Barta's bound for the XXZ model on a strip of 4 edge-sharing triangles

For 6 spins 1/2, H = Σ (−SᵢˣSⱼˣ − SᵢʸSⱼʸ + SᵢᶻSⱼᶻ) over 9 bonds: 1–2, 1–3, 2–3, 2–4, 3–4, 3–5, 4–5, 4–6, 5–6. Bound the lowest energy E with total Sᶻ = 0, and the step from E to the lowest energy with Sᶻ = 1.

Bounds are rounded outwards (lower ones down, upper ones up) unless marked “about”. Errors and the step's range come from the printed bounds.

Every exchange element is −1/2, though the graph has odd loops, so E ≥ min Hψ/ψ for any ψ > 0 on the 20 configurations with 3 spins down. If a counts antiparallel bonds, ψ = 1 has Hψ/ψ = 2.25 − a. As a is at most 7 and averages 9×2×3×3/(6×5) = 27/5, −4.75 ≤ E ≤ −3.150.

Take ψ = tᵃ with t = 1.3. Exchanging an antiparallel bond's spins adds −½t^(the change in a) to the diagonal energy. The worst configuration at each a:
a | configurations | down spins of the worst | Hψ/ψ
7 | 2 | {1,4,5} | −1.25 − ½(4t⁻¹ + 3t⁻²) ≥ −3.677
6 | 8 | {2,3,5} | −0.75 − ½(t + 2 + 3t⁻¹) ≥ −3.554
5 | 8 | {1,3,5} | −0.25 − ½(t² + 4t) ≥ −3.695
3 | 2 | {1,2,3} | 0.75 − ½(2t³ + t²) ≥ −2.292
So E ≥ −3.695. Raising t worsens the row a = 5, and lowering it a = 7. Numerically, those values of a hold 27% and 25% of the true state's weight.

For comparison, H is half the sum of the stars of 2, 3 and 4 bonds around every site, with the minima −(2 + 2)/4, −(3 + 2)/4 and −(4 + 2)/4, so E ≥ ½(−2×1 − 2×1.25 − 2×1.5) = −3.75.

The eigenvector certifies −3.47332 ≤ E ≤ −3.47331. Barta's and Rayleigh's bounds, each optimized, with parameters counted after symmetry and errors relative to that upper end:
  tᵃ (1 parameter): −3.685 (6.1%) and −3.447 (0.76%)
  a factor per bond (5 parameters): −3.495 (0.62%) and −3.47306 (0.0072%)
  + pairs at distance 2 (6 parameters): −3.47332 (<0.001%) and −3.47331 (<0.001%)
  + all pairs (6 parameters): −3.47332 (<0.001%) and −3.47331 (<0.001%)
Rayleigh's best t is about 1.382, and at its unrounded value Barta's bound is about −4.0.

With 2 spins down, such functions give [−2.90043, −2.90042]. So by them alone the step lies between −2.90043 + 3.47331 = 0.57288 and −2.90042 + 3.47332 = 0.5729. That sector's eigenvector certifies [−2.90043, −2.90042], and the two eigenvectors put the difference in [0.57288, 0.5729].